Rabi model: which of two sectors lies lower

A doublet (σz = ±1, σ₊ = σ₋† = |↑⟩⟨↓|) couples to an untruncated oscillator a. In units of a's quantum,
H = a†a + 0.5σz + 0.8(a + a†)(σ₊ + σ₋).
E₁ is the lowest energy among the states that H connects to |0,↓⟩ (no quanta), and E₂ the same for |0,↑⟩. Enclose E₂ − E₁.

Bounds, which may include a small safety margin, are rounded outwards (lower ones down, upper ones up), and pivots are rounded down. Gaps come from the printed numbers.

First sector. aσ₊ annihilates |0,↓⟩, and a†σ₊ and a†σ₋ alternately generate |0,↓⟩, |1,↑⟩, |2,↓⟩, |3,↑⟩, |4,↓⟩, …. In this chain d(n) = ⟨n|H|n⟩ and β(n) = ⟨n−1|H|n⟩², counting sites from 0.
|2j,↓⟩: d(2j) = 2j − 0.5, β(2j) = 0.64(2j).
|2j+1,↑⟩: d(2j+1) = (2j+1) + 0.5 = 2j + 1.5, β(2j+1) = 0.64(2j+1).
Thus d = −0.5, 1.5, 1.5, 3.5, 3.5, 5.5, 5.5, 7.5, … and β = 0, 0.64, 1.28, 1.92, 2.56, 3.2, 3.84, 4.48, ….

Second sector. aσ₋ annihilates |0,↑⟩, and a†σ₋ and a†σ₊ alternately generate |0,↑⟩, |1,↓⟩, |2,↑⟩, |3,↓⟩, |4,↑⟩, ….
|2j,↑⟩: d(2j) = 2j + 0.5, β(2j) = 0.64(2j).
|2j+1,↓⟩: d(2j+1) = (2j+1) − 0.5 = 2j + 0.5, β(2j+1) = 0.64(2j+1).
Thus d = 0.5, 0.5, 2.5, 2.5, 4.5, 4.5, 6.5, 6.5, … and β = 0, 0.64, 1.28, 1.92, 2.56, 3.2, 3.84, 4.48, ….

In the first sector, ψ = (50, −24, 14, −5, 2) has Σψ² = 3301 and Σdψ² = −1250 + 864 + 294 + 87.5 + 14 = 9.5, and the links subtract 2(1200√0.64 + 336√1.28 + 70√1.92 + 10√2.56) ≥ 2906.2, so ⟨H⟩ ≤ (9.5 − 2906.2)/3301 ≤ −0.877. For any weight q > 0, a link can lower the energy by at most qψ(n)² + (β/q)ψ(n−1)², by a completed square. So H ≥ diag R, with R(n) = d(n) − q(n) − β(n+1)/q(n+1) and q(0) = 0. In the second sector, q(2j) = 0.8(2j) and q(2j+1) = 0.8(2j+1) give
R(2j) = 2j + 0.5 − 0.8(2j) − 0.8 = 0.4j − 0.3,
R(2j+1) = 2j + 0.5 − 0.8(2j+1) − 0.8 = 0.4j − 1.1.
Beyond site 4, R(n) ≥ R(5) = −0.3 ≥ x = −0.618, so there the pivots of H − x, eliminated inwards by p(n) = d(n) − x − β(n+1)/p(n+1), are at least q(n). From q(5) = 4, rounding down:
p(4): 5.118 − 3.2/4 → 4.318
p(3): 3.118 − 2.56/4.318 → 2.525
p(2): 3.118 − 1.92/2.525 → 2.357
p(1): 1.118 − 1.28/2.357 → 0.574
p(0): 1.118 − 0.64/0.574 → 0.003
All are positive, so E₂ ≥ −0.618 > −0.877 ≥ E₁.

Conversely, for E₂, ψ = (36, −50, 24, −13, 4) has Σψ² = 4557 and Σdψ² = 648 + 1250 + 1440 + 422.5 + 72 = 3832.5, and the links subtract 2(1800√0.64 + 1200√1.28 + 312√1.92 + 52√2.56) ≥ 6626.3, so ⟨H⟩ ≤ (3832.5 − 6626.3)/4557 ≤ −0.613. For E₁, q(2j) = 0.8(2j) and q(2j+1) = 0.8(2j+1) give
R(2j) = 2j − 0.5 − 0.8(2j) − 0.8 = 0.4j − 1.3,
R(2j+1) = 2j + 1.5 − 0.8(2j+1) − 0.8 = 0.4j − 0.1.
Beyond site 4, R(n) ≥ R(6) = −0.1 ≥ x = −0.88, and from q(5) = 4:
p(4): 4.38 − 3.2/4 → 3.58
p(3): 4.38 − 2.56/3.58 → 3.664
p(2): 2.38 − 1.92/3.664 → 1.855
p(1): 2.38 − 1.28/1.855 → 1.689
p(0): 0.38 − 0.64/1.689 → 0.001
Hence 0.259 ≤ E₂ − E₁ ≤ −0.613 + 0.88 = 0.267.

With more digits, and the two gaps' sum relative to the splitting of about 0.262:
last site kept | E₁ | E₂ | both gaps/splitting | decided | time
1 | [−0.91, −0.78] | [−0.80, −0.29] | 2.4 | no | 6 ms
2 | [−0.901, −0.853] | [−0.70, −0.53] | 0.83 | yes | 6 ms
4 | [−0.8790, −0.8778] | [−0.6166, −0.6131] | 0.018 | yes | 6 ms
5 | [−0.87858, −0.87846] | [−0.61626, −0.61568] | 0.0027 | yes | 7 ms
7 | [−0.87854972, −0.87854875] | [−0.6160872, −0.6160813] | 2.6e-5 | yes | 7 ms
So 0.2624615 ≤ E₂ − E₁ ≤ 0.2624685 from the last row, against 1 without the coupling. The last row's upper states have ⟨a†a⟩ ≈ 0.328 and ⟨σz⟩ ≈ −0.643, against ⟨a†a⟩ ≈ 0.938 and ⟨σz⟩ ≈ −0.174 (uncertified).

With the couplings scaled by λ:
λ | E₂ − E₁
0.25 | [0.800, 0.801]
0.5 | [0.606, 0.607]
0.75 | [0.423, 0.424]
1 | [0.262, 0.263]
1.25 | [0.137, 0.138]
1.5 | [0.0595, 0.0596]
2 | [0.00637, 0.00638]